A conformal image of the disc, of degree 11 and with twofold symmetry

The region is the image of |z| < 1 under f = z + z³/4 + 3z⁵/20 + 3z⁷/28 + z⁹/12 + z¹¹/22. Bound the lowest eigenvalue λ of the continuum −∇² with a hard wall.

Bounds are rounded outwards (lower ones down, upper ones up). Gaps and percentages come from the printed bounds.

Here f′ = 1 + 3z²/4 + 3z⁴/4 + 3z⁶/4 + 3z⁸/4 + z¹⁰/2. As (1 − z²)f′ = 1 − z²/4 − z¹⁰/4 − z¹²/2 has a positive real part, f is close-to-convex and so one-to-one (Kaplan). Pulled back to the disc, with z = r exp(iθ), the problem is −∇²ψ = λ|f′|²ψ. The area is π(1 + 3/16 + 9/80 + 9/112 + 1/16 + 1/44) ≤ 1.46559π, so with j = 2.4048255…, Faber–Krahn gives λ ≥ j²/1.46559 ≥ 3.945. The trial state 1 − r² gives λ ≤ 1/(1/6 + 3/320 + 3/1120 + 1/896 + 1/1760 + 1/6864) ≤ 5.539. The torsion function solves −∇²w₁ = |f′|² term by term:

source | term of w₁ | ∫source×w₁/π
1 | (1 − r²)/4 | 0.145953
9r⁴/16 | (1 − r⁶)/64 | 0.014540
9r⁸/16 | 9(1 − r¹⁰)/1600 | 0.006017
9r¹²/16 | 9(1 − r¹⁴)/3136 | 0.003295
9r¹⁶/16 | (1 − r¹⁸)/576 | 0.002083
r²⁰/4 | (1 − r²²)/1936 | 0.000639
3r²/2 × cos 2θ | (r² − r⁴)/8 × cos 2θ | 0.012548
9r⁶/8 × cos 2θ | 3(r² − r⁸)/160 × cos 2θ | 0.004017
9r¹⁰/8 × cos 2θ | 9(r² − r¹²)/1120 × cos 2θ | 0.002242
9r¹⁴/8 × cos 2θ | (r² − r¹⁶)/224 × cos 2θ | 0.001435
3r¹⁸/4 × cos 2θ | (r² − r²⁰)/528 × cos 2θ | 0.000666
3r⁴/2 × cos 4θ | 3(r⁴ − r⁶)/40 × cos 4θ | 0.003310
9r⁸/8 × cos 4θ | 3(r⁴ − r¹⁰)/224 × cos 4θ | 0.001383
9r¹²/8 × cos 4θ | (r⁴ − r¹⁴)/160 × cos 4θ | 0.000884
3r¹⁶/4 × cos 4θ | 3(r⁴ − r¹⁸)/1232 × cos 4θ | 0.000410
3r⁶/2 × cos 6θ | 3(r⁶ − r⁸)/56 × cos 6θ | 0.001204
9r¹⁰/8 × cos 6θ | (r⁶ − r¹²)/96 × cos 6θ | 0.000574
3r¹⁴/4 × cos 6θ | 3(r⁶ − r¹⁶)/880 × cos 6θ | 0.000265
3r⁸/2 × cos 8θ | (r⁸ − r¹⁰)/24 × cos 8θ | 0.000466
3r¹²/4 × cos 8θ | (r⁸ − r¹⁴)/176 × cos 8θ | 0.000160
r¹⁰ × cos 10θ | (r¹⁰ − r¹²)/44 × cos 10θ | 0.000086

The last column adds up to m₁ ≤ 0.20218. The disc with the same torsional rigidity πm₁ has a lower level (Kohler-Jobin), so λ ≥ j²/√(8m₁) ≥ 4.5472. Iterate −∇²wₙ₊₁ = |f′|²wₙ exactly, with mₙ = ∫|f′|²wₙ/π and m₀ = area/π. Then wₙ has the energy m₂ₙ₋₁/m₂ₙ, an upper bound, and the variance m₂ₙ₋₂/m₂ₙ − (m₂ₙ₋₁/m₂ₙ)². From below, Payne–Rayner's (∫ψ)² ≥ (4π/λ)∫ψ² gives λ²ⁿ⁺¹ ≥ 4/m₂ₙ, and Temple can use λ₂ ≥ 7.89, twice Faber–Krahn's bound (Krahn–Szegő).

n | m₂ₙ₋₁ | m₂ₙ | variance | Payne–Rayner | Temple | upper | Temple's gap/upper | time so far
1 | 0.2021755 | 0.03726389 | 9.894 | 4.7525 | 1.410 | 5.426 | 74% | 6 ms
2 | 0.007132011 | 0.001377765 | 0.25 | 4.9269 | 5.084 | 5.177 | 1.8% | 40 ms
3 | 0.0002669513 | 5.177879×10⁻⁵ | 0.028 | 4.9919 | 5.145 | 5.156 | 0.21% | 0.2 s

The best mixtures of the first two, three and four iterates put λ in [5.105, 5.162], [5.1508, 5.1524] and [5.152277, 5.152285]. Against the last upper bound, Faber–Krahn is 23% too low, and Kohler-Jobin 12%.